LiH₃⁵⁺ as a rhombus: a lower bound from the local energy, built term by term

An electron moves around these fixed nuclei, with positions (x, y, z) in bohr:
  1: charge 3 at (0.046, 0, 0)
  2: charge 1 at (−0.65, 0, 0)
  3: charge 1 at (−0.302, 0.2, 0)
  4: charge 1 at (−0.302, −0.2, 0)
E is the ground-state energy. In atomic units, without the constant repulsion between the nuclei, H = −∇²/2 + V, where V is the sum over the nuclei of −(charge)/(distance from the nucleus). Write Δ for ∇².
A variational calculation with many Gaussians gives E ≈ −10.708 (computed). The task is to prove a lower bound without a basis set.

Terms that are alike share a coefficient, and are written as sums:
  Σ is over all the nuclei
  Σ_A is over nucleus 1
  Σ_B is over nucleus 2
  Σ_C is over nuclei 3 and 4
  Σ_K is over the pairs (1, 3) and (1, 4), 0.40 apart
  Σ_L is over the pairs (2, 3) and (2, 4), 0.40 apart
  Σ_M is over the pair (3, 4), 0.40 apart
  Σ_T is over the triple (1, 3, 4)
  Σ_U is over the triple (2, 3, 4)
Inside a sum, a, b and d are the electron's distances from the first, second and third nucleus. So |∇a| = 1 and Δa = 2/a, and c = ∇a·∇b is the cosine of the angle between the directions to the two nuclei. Also r² = x² + y² + z².

The local energy of φ = exp(−S) is
  W = Hφ/φ = V + ΔS/2 − |∇S|²/2.
For any state ψ, integration by parts gives ⟨ψ|H − W|ψ⟩ = ∫|∇ψ − ψ∇φ/φ|²/2 ≥ 0, so E ≥ inf W (Barta's inequality). Here S must be finite inside the region. It may have cusps, but no kink across a surface, which would add a delta function to W. W is concave in the coefficients of S, so optimizing them is a convex problem with one constraint for each configuration, and only a few constraints are active. Adding a multiple of f to S changes W at the rate Δf/2 − ∇S·∇f. It can raise the best bound by at most its coefficient times the sum of these rates, weighted by the active constraints' Lagrange multipliers. Limits are for ε → 0⁺. Where W diverges, the constraint is that its leading coefficient is not negative, and the rates are those of that coefficient. The rates use the printed coefficients. Multipliers and optimized values are only computed. The multipliers add up to 1, apart from those where W diverges, and negligible ones are left out. “Proved” means that W ≥ the bound was verified for all configurations by interval arithmetic on boxes, with 1/r as a coordinate far away, and with each pole bounded through its coefficient. Proved bounds are rounded down, and the gaps and their percentages come from the bounds and E as printed.

Start with S = α Σ_A(a) + β Σ_B(a) + γ Σ_C(a), a product of orbitals on all the nuclei. W's poles at the nuclei must not be negative, so α ≥ 3, β ≥ 1 and γ ≥ 1. But far away all the ∇a are parallel, so |∇S|² tends to at least 36, and the best bound is only −18. S needs each cusp only near its own nucleus.

Each new term comes from a scan of simple ones, with additive constants sized from the variational calculation. Every candidate in turn is added, with all the coefficients roughly optimized, and one is picked by how close its bound comes to the computed E, with a penalty for a long formula. The other candidates shown are sampled afterwards, favouring those that gain, but leaving out any that beat it or nearly tie. Pairs of the candidates shown are tried too, though some may be skipped. A pair is kept only if it looks clearly better than those tried that include the term picked and have no tiny coefficient. The search also tries dropping a term that it added earlier, or changing any additive constant in it. These tries are reported only when they are adopted.

Round 1. About 290 candidates are tried for a term δf, including these:
  f = Σ_L(a/(a + b)), Δf = Σ_L(2/(a(a + b)) − 2(2 + c)/(a + b)² − 2a/(b(a + b)²) + 4a(1 + c)/(a + b)³).
  f = Σ_L(b/(0.3 + a)), Δf = Σ_L(2/(b(0.3 + a)) − 2b/(a(0.3 + a)²) − 2c/(0.3 + a)² + 2b/(0.3 + a)³).
  f = Σ_M(ln(0.5 + (a − b)²)), Δf = Σ_M(4(a − b)/(a(0.5 + (a − b)²)) − 4(a − b)/(b(0.5 + (a − b)²)) + 4(1 − c)/(0.5 + (a − b)²) + 8(a − b)²(c − 1)/(0.5 + (a − b)²)²).
  f = ln(Σ_A(exp(−2.5a)) + 0.5 Σ_B(exp(−2.5a)) + Σ_C(exp(−2.5a))).
  f = ln(5 Σ_A(exp(−1.5a)) + Σ_B(exp(−1.5a)) + Σ_C(exp(−1.5a))).
With all the coefficients optimized again:
  f | best δ | bound
  Σ_L(a/(a + b)) | no gain (meaning under about 1% of what is left to gain)
  Σ_L(b/(0.3 + a)) | −0.28 | −16.56
  Σ_M(ln(0.5 + (a − b)²)) | −0.62 | −13.64
  ln(Σ_A(exp(−2.5a)) + 0.5 Σ_B(exp(−2.5a)) + Σ_C(exp(−2.5a))) | −0.92 | −11.21
  ln(5 Σ_A(exp(−1.5a)) + Σ_B(exp(−1.5a)) + Σ_C(exp(−1.5a))) | −3.2 | −11.06
Keep ln(5 Σ_A(exp(−1.5a)) + Σ_B(exp(−1.5a)) + Σ_C(exp(−1.5a))), so that S = α Σ_A(a) + β Σ_B(a) + γ Σ_C(a) + δ ln(5 Σ_A(exp(−1.5a)) + Σ_B(exp(−1.5a)) + Σ_C(exp(−1.5a))).
With δ = −3.24, γ = 0.09, β = −0.15 and α = −0.69, E ≥ −11.07 is proved, which leaves a gap of 0.36 to the computed E.
At the optimum, the active constraints are:
  (1) (−0.18, 0, 0.3), 0.38 from nuclei 1, 3 and 4: multiplier 0.49
  (2) (−0.33, 0.36, 0), 0.16 from nucleus 3: multiplier 0.29
  (3) (0.14, 0, 0.12), 0.15 from nucleus 1: multiplier 0.22

Round 2. About 230 candidates are tried for a term ηf, including these:
  f = Σ_T(ln(a + b + d)).
  f = ln(0.7 Σ_A(exp(−4a)) + Σ_B(exp(−4a)) + Σ_C(exp(−4a))).
  f = Σ_C(√(0.5 + a²)), Δf = Σ_C(3/√(0.5 + a²) − a²/((0.5 + a²)√(0.5 + a²))).
  f = x²y²/(0.5 + r²)³, Δf = 2x²/(0.5 + r²)³ + 2y²/(0.5 + r²)³ − 66x²y²/(0.5 + r²)⁴ + 48r²x²y²/(0.5 + r²)⁵.
  f = Σ_M((a − b)²/(a + b)²), Δf = Σ_M(4(a − b)/(a(a + b)²) − 4(a − b)/(b(a + b)²) + 4(1 − c)/(a + b)² − 4(a − b)²/(a(a + b)³) − 4(a − b)²/(b(a + b)³) + 12(1 + c)(a − b)²/(a + b)⁴).
  f = x/(0.1 + r²)², Δf = 24r²x/(0.1 + r²)⁴ − 20x/(0.1 + r²)³.
  f = Σ_A(ln(0.5 + a²)), Δf = Σ_A(6/(0.5 + a²) − 4a²/(0.5 + a²)²).
With all the coefficients optimized again:
  f | rates at (1), (2), (3) | weighted sum | best η | bound
  Σ_T(ln(a + b + d)) | −2.0, −3.1, −2.5 | −2.4 | −0.083 | −10.88
  ln(0.7 Σ_A(exp(−4a)) + Σ_B(exp(−4a)) + Σ_C(exp(−4a))) | 2.4, −3.8, −2.2 | −0.41 | −0.031 | −11.05
  Σ_C(√(0.5 + a²)) | 1.2, 0.50, −0.64 | 0.59 | 0.39 | −10.84
  x²y²/(0.5 + r²)³ | 0.13, −1.1, 0.13 | −0.23 | −0.092 | −11.05
  Σ_M((a − b)²/(a + b)²) | 1.9, −0.20, 0.64 | 1.0 | 0.011 | −11.05
  x/(0.1 + r²)² | −2.1, −32, −400 | −98 | −0.0015 | −11.00
  Σ_A(ln(0.5 + a²)) | 0.43, −1.6, 3.3 | 0.47 | 0.10 | −11.03
Keep Σ_C(√(0.5 + a²)), so that S = α Σ_A(a) + β Σ_B(a) + γ Σ_C(a) + δ ln(5 Σ_A(exp(−1.5a)) + Σ_B(exp(−1.5a)) + Σ_C(exp(−1.5a))) + η Σ_C(√(0.5 + a²)).
With η = 0.4, δ = −3.6, γ = −0.08, β = −0.345 and α = −1.142, E ≥ −10.843 is proved, which leaves a gap of 0.14.
At the optimum, the active constraints are:
  (1) (−0.3, 0, 0.18), 0.27 from nuclei 3 and 4: multiplier 0.51
  (2) (0.25, 0, 0), 0.20 from nucleus 1: multiplier 0.37
  (3) (0.35, 0.01, 0.95), 1.0 from nucleus 1: multiplier 0.11
  (4) (−0.33, 0.3, 0), 0.10 from nucleus 3: multiplier 0.01

Round 3. About 220 candidates are tried for a term ζf, including these:
  f = ln(0.03 Σ_A(exp(−4a)) + Σ_B(exp(−4a)) + Σ_C(exp(−4a))).
  f = x/√(0.05 + r²), Δf = 3r²x/((0.05 + r²)²√(0.05 + r²)) − 5x/((0.05 + r²)√(0.05 + r²)).
  f = Σ_U(abd/(a + b + d)³).
  f = Σ_K(ln(a + b)), Δf = Σ_K(2/(a(a + b)) + 2/(b(a + b)) − 2(1 + c)/(a + b)²).
  f = Σ_K(a/(a + b)), Δf = Σ_K(2/(a(a + b)) − 2(2 + c)/(a + b)² − 2a/(b(a + b)²) + 4a(1 + c)/(a + b)³).
  f = Σ_U(abd/(a + b + d)²).
  f = ln(Σ(exp(−4a))), for which, with m for the sum, ∇m = Σ((−4 exp(−4a))∇a), Δm = Σ((16 − 8/a) exp(−4a)) and Δf = Δm/m − |∇m|²/m².
With all the coefficients optimized again:
  f | rates at (1), (2), (3), (4) | weighted sum | best ζ | bound
  ln(0.03 Σ_A(exp(−4a)) + Σ_B(exp(−4a)) + Σ_C(exp(−4a))) | −5.0, 9.4, 14, −16 | 2.3 | 0.019 | −10.811
  x/√(0.05 + r²) | 6.2, −17, −0.71, 2.7 | −3.2 | −0.011 | −10.815
  Σ_U(abd/(a + b + d)³) | −0.34, −0.025, −0.0037, 0.34 | −0.18 | −0.13 | −10.823
  Σ_K(ln(a + b)) | 1.3, −10, −7.0, −0.99 | −3.8 | −0.017 | −10.786
  Σ_K(a/(a + b)) | −2.7, −0.21, −0.29, −5.6 | −1.5 | −0.012 | −10.825
  Σ_U(abd/(a + b + d)²) | −0.049, −0.30, −0.38, 0.73 | −0.17 | −0.17 | −10.820
  ln(Σ(exp(−4a))) | −2.7, 1.5, 14, −12 | 0.60 | 0.026 | −10.834
Keep Σ_K(ln(a + b)), so that S = α Σ_A(a) + β Σ_B(a) + γ Σ_C(a) + δ ln(5 Σ_A(exp(−1.5a)) + Σ_B(exp(−1.5a)) + Σ_C(exp(−1.5a))) + η Σ_C(√(0.5 + a²)) + ζ Σ_K(ln(a + b)).
With ζ = −0.017, η = 0.3, δ = −3.48, γ = −0.01, β = −0.2985 and α = −0.963, E ≥ −10.79 is proved, which leaves a gap of 0.082.
At the optimum, the active constraints are:
  (1) (−0.22, 0, 0.23), 0.32 from nuclei 3 and 4: multiplier 0.422
  (2) (0.18, 0, 0.69), 0.70 from nucleus 1: multiplier 0.28
  (3) (−0.32, 0.34, 0), 0.14 from nucleus 3: multiplier 0.21
  (4) (0.17, 0, 0.14), 0.19 from nucleus 1: multiplier 0.08
  (5) (0.036, 0, 0), 0.010 from nucleus 1: multiplier 0.008

Round 4. About 210 candidates are tried for a term κf, including these:
  f = x/√(0.1 + r²), Δf = 3r²x/((0.1 + r²)²√(0.1 + r²)) − 5x/((0.1 + r²)√(0.1 + r²)).
  f = ln(Σ_A(exp(−4a)) + Σ_B(exp(−4a)) + 0.03 Σ_C(exp(−4a))).
  f = Σ_L(ab/(0.1 + a + b)), Δf = Σ_L(2a/(b(0.1 + a + b)) + 2b/(a(0.1 + a + b)) + 2c/(0.1 + a + b) − 2a(2 + c)/(0.1 + a + b)² − 2b(2 + c)/(0.1 + a + b)² + 4ab(1 + c)/(0.1 + a + b)³).
  f = Σ_L(ln(0.5 + (a − b)²)), Δf = Σ_L(4(a − b)/(a(0.5 + (a − b)²)) − 4(a − b)/(b(0.5 + (a − b)²)) + 4(1 − c)/(0.5 + (a − b)²) + 8(a − b)²(c − 1)/(0.5 + (a − b)²)²).
  f = ln(Σ_A(exp(−3a)) + Σ_B(exp(−3a)) + 0.03 Σ_C(exp(−3a))).
  f = Σ_C(ln(0.1 + a)), Δf = Σ_C(2/(a(0.1 + a)) − 1/(0.1 + a)²).
One more from the sample is left out, because its weighted sum of rates is unreliable.
With all the coefficients optimized again:
  f | rates at (1), (2), (3), (4), (5) | weighted sum | best κ | bound
  x/√(0.1 + r²) | 4.6, −1.2, 2.3, −11, 3.6 | 1.2 | 0.0085 | −10.782
  ln(Σ_A(exp(−4a)) + Σ_B(exp(−4a)) + 0.03 Σ_C(exp(−4a))) | 1.8, 12, 4.1, −4.2, −360 | 1.8 | 0.024 | −10.767
  Σ_L(ab/(0.1 + a + b)) | 1.07, −2.85, 1.18, −1.91, 4.11 | −0.22 | −0.041 | −10.780
  Σ_L(ln(0.5 + (a − b)²)) | 3.2, 0.51, −1.8, −1.1, −0.94 | 1.0 | 0.012 | −10.776
  ln(Σ_A(exp(−3a)) + Σ_B(exp(−3a)) + 0.03 Σ_C(exp(−3a))) | 0.38, 8.6, 2.6, −2.5, −250 | 0.91 | 0.047 | −10.766
  Σ_C(ln(0.1 + a)) | 1.2, −6.9, 2.6, −7.3, 13 | −1.4 | −0.0044 | −10.782
Keep ln(Σ_A(exp(−3a)) + Σ_B(exp(−3a)) + 0.03 Σ_C(exp(−3a))), so that S = α Σ_A(a) + β Σ_B(a) + γ Σ_C(a) + δ ln(5 Σ_A(exp(−1.5a)) + Σ_B(exp(−1.5a)) + Σ_C(exp(−1.5a))) + η Σ_C(√(0.5 + a²)) + ζ Σ_K(ln(a + b)) + κ ln(Σ_A(exp(−3a)) + Σ_B(exp(−3a)) + 0.03 Σ_C(exp(−3a))).
With κ = 0.05, ζ = −0.02, η = 0.28, δ = −3.59, γ = −0.036, β = −0.25 and α = −0.94, E ≥ −10.768 is proved, which leaves a gap of 0.060.
At the optimum, the active constraints are:
  (1) (0.29, 0, 0.23), 0.34 from nucleus 1: multiplier 0.49
  (2) (−0.37, 0, 0.19), 0.28 from nuclei 3 and 4: multiplier 0.23
  (3) (−0.35, 0.33, 0), 0.14 from nucleus 3: multiplier 0.15
  (4) (−0.08, 0, 0), 0.13 from nucleus 1: multiplier 0.13

Round 5. About 190 candidates are tried for a term νf, including these:
  f = x/(0.05 + r²)², Δf = 24r²x/(0.05 + r²)⁴ − 20x/(0.05 + r²)³.
  f = Σ_M(ln(0.1 + (a − b)²)), Δf = Σ_M(4(a − b)/(a(0.1 + (a − b)²)) − 4(a − b)/(b(0.1 + (a − b)²)) + 4(1 − c)/(0.1 + (a − b)²) + 8(a − b)²(c − 1)/(0.1 + (a − b)²)²).
  f = Σ_K((a − b)⁴), Δf = Σ_K(8(a − b)³/a − 8(a − b)³/b + 24(1 − c)(a − b)²).
One more from the sample is left out, because its weighted sum of rates is unreliable.
With all the coefficients optimized again:
  f | rates at (1), (2), (3), (4) | weighted sum | best ν | bound
  x/(0.05 + r²)² | 120, −88, −81, 4100 | 560 | 0.000051 | −10.754
  Σ_M(ln(0.1 + (a − b)²)) | 3.6, 20, −16, 18 | 6.3 | 0.0045 | −10.753
  Σ_K((a − b)⁴) | −0.034, 0.28, −0.85, 1.2 | 0.076 | no gain
Keep Σ_M(ln(0.1 + (a − b)²)), so that S = α Σ_A(a) + β Σ_B(a) + γ Σ_C(a) + δ ln(5 Σ_A(exp(−1.5a)) + Σ_B(exp(−1.5a)) + Σ_C(exp(−1.5a))) + η Σ_C(√(0.5 + a²)) + ζ Σ_K(ln(a + b)) + κ ln(Σ_A(exp(−3a)) + Σ_B(exp(−3a)) + 0.03 Σ_C(exp(−3a))) + ν Σ_M(ln(0.1 + (a − b)²)).
With ν = 0.004, κ = 0.07, ζ = −0.016, η = 0.31, δ = −3.76, γ = −0.08, β = −0.262 and α = −1.095, E ≥ −10.755 is proved, which leaves a gap of 0.047.

In all, S = −1.095 Σ_A(a) − 0.262 Σ_B(a) − 0.08 Σ_C(a) − 3.76 ln(5 Σ_A(exp(−1.5a)) + Σ_B(exp(−1.5a)) + Σ_C(exp(−1.5a))) + 0.31 Σ_C(√(0.5 + a²)) − 0.016 Σ_K(ln(a + b)) + 0.07 ln(Σ_A(exp(−3a)) + Σ_B(exp(−3a)) + 0.03 Σ_C(exp(−3a))) + 0.004 Σ_M(ln(0.1 + (a − b)²))
gives E ≥ −10.755. The gap is 0.44% of the binding energy, −E.